How many s, p, d, f and g electrons does U⁷⁺ have?

The uranium ion U⁷⁺ has 85 electrons and a fixed nucleus, with H = Σᵢ(−½∇ᵢ² − 92/rᵢ) + W (continuum, nonrelativistic, atomic units), where W sums 1/rᵢⱼ over 3570 pairs. Let n count the electrons with orbital angular momentum l. Bound ⟨n⟩ in an exact ground state, of energy E.

Bounds are rounded outwards (lower ones down, upper ones up). The gap and percentages come from the printed numbers.

The Hartree–Fock determinant [Xe] 4f¹⁴ 5d¹⁰ 6s² 6p⁵ ²P° gives E ≤ −25653. So for any number t, a lower bound L on H + tn gives, in the ground state, t⟨n⟩ ≥ L − E ≥ L + 25653. Smearing the 85 electrons to Gaussians of width s lowers their repulsion, and their difference from a screening charge (charges q shaped like exp(−r²/a²)) has a positive Coulomb energy. Dropping that square gives Onsager's inequality W ≥ Σᵢu(rᵢ) − D, with u(r) = maxₛ[Σq erf(r/√(a² + s²))/r − 1/(√(2π)s)] and D = ΣΣqq′/√(π(a² + a′²)). That leaves independent electrons, whose lowest levels we add up. At t = 0, (q, a) = (3.7, 0.023), (14.9, 0.083), (36.9, 0.26), (28.6, 0.77) gives D ≤ 9644.34 (the unrounded sum of self-energies near 237, 1067, 2089, 424 and cross terms near 722, 590, 155, 2273, 621, 1465). At a few radii, with one term for each Gaussian and the smeared electron's self-energy last, adding the terms as rounded:

r | best s | u(r) | screened charge 92 − ru
0.01 | 0.012 | 153 + 200 + 160 + 42 − 33 = 522 | 86.8
0.03 | 0.017 | 106 + 190 + 159 + 42 − 23 = 474 | 77.8
0.1 | 0.035 | 37.0 + 131.7 + 151.3 + 41.6 − 11.4 = 350.2 | 57.0
0.3 | 0.083 | 12.3 + 49.7 + 108.2 + 39.7 − 4.8 = 205.1 | 30.5
1 | 0.30 | 3.70 + 14.90 + 36.89 + 26.11 − 1.33 = 80.27 | 11.7
3 | 1.2 | 1.23 + 4.96 + 12.29 + 9.51 − 0.33 = 27.66 | 9.0

Lower bounds on the filled levels of −½∇² − 92/r + u are 1s² −3725.61, 2s² −653.90, 2p⁶ −634.50, 3s² −169.37, 3p⁶ −159.49, 3d¹⁰ −140.56, 4s² −46.11, 4p⁶ −41.46, 4d¹⁰ −32.67, 4f¹⁴ −20.50, 5s² −13.11, 5p⁶ −11.26, 5d¹⁰ −7.97, 6s² −4.77, 6p⁵ −4.16, so E ≥ −16425.80 − 9644.34 ≥ −26071. That gap, 418 or 1.6% of the upper bound's size, gets divided by t, so t can't be small, while a large t distorts the atom.

The term tn shifts every level of one l by t, so t > 0 bounds the count from below and t < 0 from above. Each time the screening is refitted and the levels are refilled. An l that the determinant leaves empty is only lowered. The table has the best t tried from a round series, and, if that gives information, a smaller and a larger one.

l | t | L | count
s | 100 | −25366 | ≥ 2.8
s | 200 | −24828 | ≥ 4.1
s | 500 | −23628 | ≥ 4.0
s | −20 | −26472 | ≤ 41.0
s | −50 | −27471 | ≤ 36.4
s | −100 | −29802 | ≤ 41.5
p | 70 | −24945 | ≥ 10.1
p | 150 | −23985 | ≥ 11.1
p | 300 | −22961 | ≥ 8.9
p | −20 | −26801 | ≤ 57.4
p | −50 | −28217 | ≤ 51.3
p | −100 | −31289 | ≤ 56.4
d | 70 | −24984 | ≥ 9.5
d | 150 | −24184 | ≥ 9.7
d | 300 | −24009 | ≥ 5.4
d | −20 | −26869 | ≤ 60.8
d | −50 | −28428 | ≤ 55.5
d | −100 | −31585 | ≤ 59.4
f | 5000 | −25712 | ≥ −0.1 (no information)
f | −20 | −26711 | ≤ 52.9
f | −50 | −27967 | ≤ 46.3
f | −100 | −30719 | ≤ 50.7
g | −15 | −26244 | ≤ 39.4
g | −30 | −26627 | ≤ 32.5
g | −70 | −28253 | ≤ 37.2

With the s levels lowered by 50, (q, a) = (4.3, 0.025), (17.7, 0.095), (36.6, 0.3), (21.8, 4.1) gives D ≤ 7576.34 and, per electron, the lower bounds 1s² −3810.65, 2s² −737.38, 2p⁶ −668.15, 3s² −251.18, 3p⁶ −191.39, 3d¹⁰ −172.72, 4s² −124.35, 5s² −85.45, 6s² −69.78, 4p⁶ −69.75, 7s² −61.82, 4d¹⁰ −61.15, 8s² −57.31, 9s² −54.63, 10s² −53.01, 11s² −52.05, 12s² −51.48, 13s² −51.13, 14s² −50.89, 15s² −50.73, 16s² −50.61, 17s² −50.51, 18s² −50.44, 19s² −50.38, 20s² −50.33, 21s² −50.29, 22s² −50.26, 23s² −50.24, 24s −50.21, so H + tn ≥ −19894.45 − 7576.34 ≥ −27471. Compared with t = 0, the filling has 2 more in 7s, 2 more in 8s, 2 more in 9s, 2 more in 10s, 2 more in 11s, 2 more in 12s, 2 more in 13s, 2 more in 14s, 2 more in 15s, 2 more in 16s, 2 more in 17s, 2 more in 18s, 2 more in 19s, 2 more in 20s, 2 more in 21s, 2 more in 22s, 2 more in 23s and 1 more in 24s, with 14 fewer in 4f, 6 fewer in 5p, 10 fewer in 5d and 5 fewer in 6p. Hence the s count is ≤ (−27471 + 25653)/(−50) ≤ 36.4.

With the p levels lowered by 50, (q, a) = (4.5, 0.025), (18.6, 0.097), (31.8, 0.31), (27.3, 2) gives D ≤ 7552.27 and, per electron, the lower bounds 1s² −3759.81, 2p⁶ −720.08, 2s² −689.71, 3p⁶ −244.36, 3s² −204.16, 3d¹⁰ −175.84, 4p⁶ −120.42, 5p⁶ −80.87, 4s² −74.98, 6p⁶ −64.93, 4d¹⁰ −62.00, 7p⁶ −57.40, 8p⁶ −53.86, 9p⁶ −52.31, 10p⁶ −51.57, 11p³ −51.14, so H + tn ≥ −20663.94 − 7552.27 ≥ −28217. Compared with t = 0, the filling has 1 more in 6p, 6 more in 7p, 6 more in 8p, 6 more in 9p, 6 more in 10p and 3 more in 11p, with 14 fewer in 4f, 2 fewer in 5s, 10 fewer in 5d and 2 fewer in 6s. Hence the p count is ≤ (−28217 + 25653)/(−50) ≤ 51.3.

With the f levels lowered by 50, (q, a) = (5, 0.027), (19.9, 0.11), (29.8, 0.3), (28.4, 1.2) gives D ≤ 8333.02 and, per electron, the lower bounds 1s² −3754.15, 2s² −678.98, 2p⁶ −660.08, 3s² −190.08, 3p⁶ −180.36, 3d¹⁰ −162.07, 4f¹⁴ −88.17, 4s² −63.19, 5f¹⁴ −62.84, 4p⁶ −58.62, 6f¹⁴ −54.62, 7f⁷ −52.36, so H + tn ≥ −19633.20 − 8333.02 ≥ −27967. Compared with t = 0, the filling has 14 more in 5f, 14 more in 6f and 7 more in 7f, with 10 fewer in 4d, 2 fewer in 5s, 6 fewer in 5p, 10 fewer in 5d, 2 fewer in 6s and 5 fewer in 6p. Hence the f count is ≤ (−27967 + 25653)/(−50) ≤ 46.3.

Taking the best rows, and that each count lies between 0 and 85:

l | determinant | certified
s | 2 + 2 + 2 + 2 + 2 + 2 | 4.1 to 36.4
p | 6 + 6 + 6 + 6 + 5 | 11.1 to 51.3
d | 10 + 10 + 10 | 9.7 to 55.5
f | 14 | 0.0 to 46.3
g | 0 | 0.0 to 32.5

The lower bounds account for 24.9 of the 85 electrons, or 29%. The table shows a positive mean count for s, p and d, and leaves that open for f and g.